Temple's inequality for a linear rotor in an axial field

(a) A linear rotor has H = L² + V with V = −2 cos θ + 2 cos²θ − cos³θ, in units of its rotational constant. E₀ is its lowest energy with L_z = 1. Enclose E₀ from the mean and variance of H in simple states, with a proved bound on the next level.
(b) As in (a), with V = −2 cos θ + 4 cos²θ − cos³θ.

Bounds are rounded outwards (lower ones down, upper ones up), and energy variances are rounded up. Gaps and percentages come from the rounded numbers as printed.

(a) Writing ψ = f(θ) sin θ e^(iϕ) turns H into −∇² + V on f, where ∇²f = f″ + 3f′ cot θ, with weight sin³θ, and V gains the constant 2. With c = cos θ ∈ [−1, 1] and the constant 2 included, V = −c³ + 2c² − 2c + 2.

Let E₁ be the next level in this sector. Without V, level n is n(n + 3). Since
  V − 1 = −c³ + 2c² − 2c + 1 = (1 − c)[(c − 1/2)² + 3/4] ≥ 0
min–max gives E₁ ≥ 4 + 1 = 5.

If E₁ ≥ ρ, then (H − E₀)(H − ρ) ≥ 0, so a state of mean energy η < ρ and variance σ² gives Temple's bounds η − σ²/(ρ − η) ≤ E₀ ≤ η. Take ρ = 5.

For f = 1 + c/2, (H − 2)f = c² − c⁴/2. Averaging over the normalized measure, ⟨cⁿ⁺²⟩/⟨cⁿ⟩ = (n + 1)/(n + 5) and odd moments vanish, so ⟨c²⟩ = 1/5, ⟨c⁴⟩ = 3/35, ⟨c⁶⟩ = 1/21 and ⟨c⁸⟩ = 1/33. Then
  ‖f‖² = ⟨c²/4 + c + 1⟩ = 1/20 + 1 = 21/20
  (f, (H − 2)f) = ⟨−c⁵/4 − c⁴/2 + c³/2 + c²⟩ = −3/70 + 1/5 = 11/70
  ‖(H − 2)f‖² = ⟨c⁸/4 − c⁶ + c⁴⟩ = 1/132 − 1/21 + 3/35 = 211/4620
so η = 2 + (11/70)/(21/20) = 316/147 and σ² = (211/4620)/(21/20) − (22/147)² < 0.0211. Thus E₀ ≥ 316/147 − 0.0211/(5 − 316/147) > 2.14225.

For f = 1 + c/2 − c²/16, (H − 2)f = c⁵/16 − 5c⁴/8 + c³/8 + 3c²/8 + 1/8. With ⟨c¹⁰⟩ = 3/143 as well,
  ‖f‖² = ⟨c⁴/256 − c³/16 + c²/8 + c + 1⟩ = 3/8960 + 1/40 + 1 = 9187/8960
  (f, (H − 2)f) = ⟨−c⁷/256 + 9c⁶/128 − 33c⁵/128 − 75c⁴/128 + 5c³/16 + 47c²/128 + c/16 + 1/8⟩ = 3/896 − 45/896 + 47/640 + 1/8 = 97/640
  ‖(H − 2)f‖² = ⟨c¹⁰/256 − 5c⁹/64 + 13c⁸/32 − 7c⁷/64 − 29c⁶/64 + 7c⁵/64 − c⁴/64 + c³/32 + 3c²/32 + 1/64⟩ = 3/36608 + 13/1056 − 29/1344 − 3/2240 + 3/160 + 1/64 = 13097/549120
so η = 2 + (97/640)/(9187/8960) = 19732/9187 and σ² = (13097/549120)/(9187/8960) − (1358/9187)² < 0.00142. Thus E₀ ≥ 19732/9187 − 0.00142/(5 − 19732/9187) > 2.14731.

So 2.14731 ≤ E₀ ≤ 2.14782, a gap of 0.016% of the height above the bottom of the well (3.15). Numerically (uncertified) E₀ ≈ 2.147762. On the same scale the lower bounds 2.14225 and 2.14731 miss it by 0.17% and 0.014%, and the upper bounds 2.14966 and 2.14782 by 0.060% and 0.0018%. Weinstein's η − σ, which is first order in σ, gives only E₀ ≥ 2.11013 for the last state.

(b) With c = cos θ ∈ [−1, 1] and the constant 2 included, V = −c³ + 4c² − 2c + 2.

Without V, level n is n(n + 3). Since
  V − 5/3 = −c³ + 4c² − 2c + 1/3 = 3(c − 1/3)² + c²(1 − c) ≥ 0
min–max gives E₁ ≥ 4 + 5/3 = 17/3.

Take ρ = 17/3.

For f = 1 + c/2, (H − 3)f = −c⁴/2 + c³ + 3c² − c/2 − 1. Averaging over the normalized measure, ⟨cⁿ⁺²⟩/⟨cⁿ⟩ = (n + 1)/(n + 5) and odd moments vanish, so ⟨c²⟩ = 1/5, ⟨c⁴⟩ = 3/35, ⟨c⁶⟩ = 1/21 and ⟨c⁸⟩ = 1/33. Then
  ‖f‖² = ⟨c²/4 + c + 1⟩ = 1/20 + 1 = 21/20
  (f, (H − 3)f) = ⟨−c⁵/4 + 5c³/2 + 11c²/4 − c − 1⟩ = 11/20 − 1 = −9/20
  ‖(H − 3)f‖² = ⟨c⁸/4 − c⁷ − 2c⁶ + 13c⁵/2 + 9c⁴ − 5c³ − 23c²/4 + c + 1⟩ = 1/132 − 2/21 + 27/35 − 23/20 + 1 = 411/770
so η = 3 + (−9/20)/(21/20) = 18/7 and σ² = (411/770)/(21/20) − (3/7)² = 25/77. Thus E₀ ≥ 18/7 − (25/77)/(17/3 − 18/7) = 2469/1001 > 2.4665.

For f = 1 + 2c/5 − c²/5, (H − 3)f = c⁵/5 − 6c⁴/5 + c³ + 7c²/5 − 4c/5 − 3/5. With ⟨c¹⁰⟩ = 3/143 as well,
  ‖f‖² = ⟨c⁴/25 − 4c³/25 − 6c²/25 + 4c/5 + 1⟩ = 3/875 − 6/125 + 1 = 836/875
  (f, (H − 3)f) = ⟨−c⁷/25 + 8c⁶/25 − 12c⁵/25 − 27c⁴/25 + 43c³/25 + 6c²/5 − 26c/25 − 3/5⟩ = 8/525 − 81/875 + 6/25 − 3/5 = −164/375
  ‖(H − 3)f‖² = ⟨c¹⁰/25 − 12c⁹/25 + 46c⁸/25 − 46c⁷/25 − 67c⁶/25 + 112c⁵/25 + 9c⁴/5 − 86c³/25 − 26c²/25 + 24c/25 + 9/25⟩ = 3/3575 + 46/825 − 67/525 + 27/175 − 26/125 + 9/25 = 12616/53625
so η = 3 + (−164/375)/(836/875) = 1594/627 and σ² = (12616/53625)/(836/875) − (287/627)² < 0.0368. Thus E₀ ≥ 1594/627 − 0.0368/(17/3 − 1594/627) > 2.5304.

So 2.5304 ≤ E₀ ≤ 2.5423, a gap of 0.42% of the height above the bottom of the well (2.81). Numerically (uncertified) E₀ ≈ 2.53938. On the same scale the lower bounds 2.4665 and 2.5304 miss it by 2.6% and 0.32%, and the upper bounds 2.5715 and 2.5423 by 1.1% and 0.10%. Weinstein's η − σ, which is first order in σ, gives only E₀ ≥ 2.3504 for the last state.